Casimir inequalities for a spin-½ Heisenberg strip with two sites, one triangle and one square per cell

Each cell n ∈ ℤ has spins aₙ and bₙ of length ½ (ħ = 1), and

H = Σₙ [aₙ·bₙ + aₙ·bₙ₊₁ + bₙ·aₙ₊₁ + aₙ·aₙ₊₂].

Bound the ground-state energy per cell, e, in exact rationals by adding angular momenta.

Bounds and percentage ranges are rounded outwards (lower ends down, upper ends up), but a fraction's decimal after ≈ is rounded to the nearest. The gap and percentages come from the printed bounds.

Averaged over n, let x = ⟨aₙ·bₙ⟩, y = ⟨aₙ·bₙ₊₁ + bₙ·aₙ₊₁⟩/2 and z = ⟨aₙ·aₙ₊₂⟩, so that e = x + 2y + z. A block here is two groups of spins, with one coupling inside each and one between them. The pairs in a group of total length A add up to [A(A + 1) − Σs(s + 1)]/2, and groups of lengths A ≥ B have a scalar product in [−B(A + 1), AB]. A block's lowest level, averaged over its images under the lattice's symmetries, is a linear inequality on the means, and a linear program combines these.

Single bonds give x ≥ −3/4, y ≥ −3/4 and z ≥ −3/4, so e ≥ −3/4 − 3/2 − 3/4 = −3.

Blocks of three spins:
- (a₁ + b₂ + a₃)² ≥ 3/4 (spin ½ or more) puts its three pairs' sum at or above (3/4 − 3×3/4)/2, so 2y + z ≥ −3/4 (the last optimum had −9/4).
Then e = x + (2y + z) ≥ −3/4 − 3/4 = −3/2 = −1.5. An optimal point is x = −3/4, y = −1/4, z = −1/4. Such blocks of four, five or six gain nothing in x, y and z alone.

Bring in the uncoupled p = ⟨aₙ·aₙ₊₁⟩, which must cancel in the end:
- With a₁ + a₂ + a₃ of length ½ or 3/2, 3 b₂·(a₁ + a₂ + a₃) + a₁·a₂ + a₁·a₃ + a₂·a₃ is at least −9/4 − 3/4 = −3 or −15/4 + 3/4 = −3, so 3x + 6y + z + 2p ≥ −3.
- a₃·(a₁ + b₃ + a₅) ≥ −½×(3/2 + 1), so x + 2z ≥ −5/4.
- With a₁ + a₃ of length 0 or 1, −2 a₂·(a₁ + a₃) + a₁·a₃ is at least 0 − 3/4 = −3/4 or −1 + 1/4 = −3/4, so z − 4p ≥ −3/4.
Then e = (4/15)(3x + 6y + z + 2p) + (1/5)(x + 2z) + (1/5)(2y + z) + (2/15)(z − 4p) ≥ −4/5 − 1/4 − 3/20 − 1/10 = −13/10 = −1.3. An optimal point is x = −11/20, y = −1/5, z = −7/20, p = 1/10.

Bring in the uncoupled q = ⟨bₙ·bₙ₊₁⟩ and r = ⟨aₙ·bₙ₊₂ + bₙ·aₙ₊₂⟩/2, which must cancel in the end:
- With b₁ + b₂ + a₃ of length ½ or 3/2, 3 a₁·(b₁ + b₂ + a₃) + b₁·b₂ + b₁·a₃ + b₂·a₃ is at least −9/4 − 3/4 = −3 or −15/4 + 3/4 = −3, so 3x + 4y + 3z + q + r ≥ −3.
- With b₂ + a₃ of length 0 or 1, −2 b₁·(b₂ + a₃) + b₂·a₃ is at least 0 − 3/4 = −3/4 or −1 + 1/4 = −3/4, so y − 2q − 2r ≥ −3/4.
Then e = (1/9)(3x + 6y + z + 2p) + (2/9)(3x + 4y + 3z + q + r) + (1/6)(2y + z) + (1/9)(y − 2q − 2r) + (1/18)(z − 4p) ≥ −1/3 − 2/3 − 1/8 − 1/12 − 1/24 = −5/4 = −1.25. An optimal point is x = −1/2, y = −1/4, z = −1/4, p = 1/8, q = 1/8, r = 1/8.

All two-group blocks of up to six among nine consecutive spins (ordered a₁, b₁, a₂, …), with 13 unknowns, give e ≥ −225/187 ≈ −1.2032 from 11 inequalities, a separate certificate that is not printed. The uncoupled p, q and r were picked with hindsight, by trying subsets of the means in this program's certificate.

From above, take products of blocks in which two groups at full length are coupled to their least total spin. The projection theorem gives the moments, and a bond between blocks has their product. Periods of 1, 2, 3 and 4 cells were searched.
- Single spins, repeated every cell: point a₁ up and b₁ down. Then x = −1/4, y = −1/4 and z = 1/4, so e ≤ −1/2 = −0.5.
- Pairs, repeated every cell: couple a₁ with b₁ to a singlet, so that ⟨a₁·b₁⟩ = −3/4. Then x = −3/4, y = 0 and z = 0, so e ≤ −3/4 = −0.75.
- Up to four spins, repeated every two cells: couple a₁ + a₂ (spin 1) with b₁ + b₂ (spin 1) to a singlet, so that, for example, ⟨a₁·b₁⟩ = −1/2. Then x = −1/2, y = (−2×1/2 + 2×0)/4 = −1/4 and z = 0, so e ≤ −1.

Numerically, locally translation-invariant density matrices on 10 spins certify e ≥ −1.0871 (0.4 s for the best cluster tried), and a matrix-product state of bond dimension 32 certifies e ≤ −1.0835 (0.4 s). The gap between the rational bounds −225/187 (from all two-group blocks) and −1 is 0.203, about 19% of |e| ≈ 1.0835. By the numerical bounds, the rational lower bound's own error is 57 to 59% of that gap.

The matrix-product state has x = −0.5463, y = −0.2535, z = −0.0303, p = 0.1575, q = 0.1638 and r = 0.0126 (uncertified). Its excess over −5/4 is the sum of each inequality's slack times its multiplier:

inequality | slack | multiplier | product
3x + 6y + z + 2p ≥ −3 | 0.1248 | 1/9 | 0.0139
3x + 4y + 3z + q + r ≥ −3 | 0.4326 | 2/9 | 0.0961
2y + z ≥ −3/4 | 0.2127 | 1/6 | 0.0355
y − 2q − 2r ≥ −3/4 | 0.1437 | 1/9 | 0.0160
z − 4p ≥ −3/4 | 0.0897 | 1/18 | 0.0050

These products, from the rounded means, add up to 0.1665.

With coupling J on the z bonds, e = x + 2y + Jz. Keep to coupled pairs. Other blocks then matter too:
- b₁·(a₁ + a₂) ≥ −½×(1 + 1), so x + y ≥ −1.
- b₂·(a₁ + a₂ + a₃) ≥ −½×(3/2 + 1), so x + 2y ≥ −5/4.
- a₃·(a₁ + a₅) ≥ −½×(1 + 1), so z ≥ −1/2.

J | optimal x, y, z | e ≥
0 to 3 | −3/4, −1/4, −1/4 | −5/4 − (1/4)J
3 to 4 | −1/4, −1/8, −1/2 | −1/2 − (1/2)J